Casimir bounds for a Heisenberg magnet on an infinite comb

Site i has spin sᵢ and spin vector Sᵢ (ħ = 1). H is the sum of h over all shifts of the site numbers by multiples of 2. Enclose the ground-state energy per cell, e₀, for
  (a) h = 3S₁·S₂ + 2S₁·S₃, with all spins 1/2
  (b) h = S₁·S₂ + S₁·S₃, with all spins 2
  (c) h = S₁·S₂ + S₁·S₃, with all spins 5/2
  (d) h = 3S₁·S₂ + S₁·S₃, with all spins 3/2

(a) Giving each term its own lowest eigenvalue, e₀ ≥ −15/4. Larger blocks can do better, and the addition of angular momenta solves some of them. Translates of a term count as the same term.

If the spins of two groups of sites add up to p ≥ q, the scalar product of their spin vectors is at least −q(p + 1). Allowing stars (a site with some of its neighbours), write h as the sum of the left sides in
  2S₁·S₂ ≥ −2·(1/2)·(3/2) = −3/2
  S₃·(S₁ + S₄ + S₅) ≥ −(1/2)·(5/2) = −5/4
The shared terms add up: 2 + 1 = 3 for S₁·S₂; 1·2 = 2 for S₁·S₃. So e₀ ≥ −11/4 = −2.75.

For an upper bound, take the state, repeated every two sites, with
  the singlet S₁·S₂ = −3/4
A bond between separate factors of the state gives ⟨Sᵢᶻ⟩⟨Sⱼᶻ⟩. This gives ⟨h⟩ = 3·(−3/4) = −9/4 = −2.25.

Hence −2.75 ≤ e₀ ≤ −2.25, a gap of 22% of the trial energy's depth below the spectrum's mean (at 0). A ring of 12 sites gives −2.393 (uncertified).

(b) Term by term, e₀ ≥ −12.

Allowing stars, write h as the sum of the left sides in
  (1/2)S₁·S₂ ≥ −(1/2)·2·3 = −3
  (1/2)S₃·(S₁ + S₄ + S₅) ≥ −(1/2)·2·7 = −7
Here 1/2 + 1/2 = 1 for S₁·S₂; (1/2)·2 = 1 for S₁·S₃. So e₀ ≥ −10.

For an upper bound, take the state, repeated every four sites, with
  S₁ᶻ = S₄ᶻ = 2, S₂ᶻ = S₃ᶻ = −2
Two cells give e₀ ≤ [2·(−2) + 2·(−2) + (−2)·2 + (−2)·2]/2 = −8.

Hence −10 ≤ e₀ ≤ −8, a gap of 25% of the trial energy's depth below the spectrum's mean (at 0). A ring of 6 sites, which the trial state does not fit, gives −7.687.

(c) Term by term, e₀ ≥ −35/2.

Allowing stars, write h as the sum of the left sides in
  (1/2)S₁·S₂ ≥ −(1/2)·(5/2)·(7/2) = −35/8
  (1/2)S₃·(S₁ + S₄ + S₅) ≥ −(1/2)·(5/2)·(17/2) = −85/8
Here 1/2 + 1/2 = 1 for S₁·S₂; (1/2)·2 = 1 for S₁·S₃. So e₀ ≥ −15.

For an upper bound, take the state, repeated every four sites, with
  S₁ᶻ = S₄ᶻ = 5/2, S₂ᶻ = S₃ᶻ = −5/2
Two cells give e₀ ≤ [(5/2)·(−5/2) + (5/2)·(−5/2) + (−5/2)·(5/2) + (−5/2)·(5/2)]/2 = −25/2 = −12.5.

Hence −15 ≤ e₀ ≤ −12.5, a gap of 20% of the trial energy's depth below the spectrum's mean (at 0).

(d) Term by term, e₀ ≥ −15.

Allowing stars, write h as the sum of the left sides in
  (5/2)S₁·S₂ ≥ −(5/2)·(3/2)·(5/2) = −75/8
  (1/2)S₃·(S₁ + S₄ + S₅) ≥ −(1/2)·(3/2)·(11/2) = −33/8
Here 5/2 + 1/2 = 3 for S₁·S₂; (1/2)·2 = 1 for S₁·S₃. So e₀ ≥ −27/2 = −13.5.

For an upper bound, take the state, repeated every two sites, with
  the singlet S₁·S₂ = −15/4
This gives ⟨h⟩ = 3·(−15/4) = −45/4 = −11.25.

Hence −13.5 ≤ e₀ ≤ −11.25, a gap of 20% of the trial energy's depth below the spectrum's mean (at 0). A ring of 6 sites gives −11.778.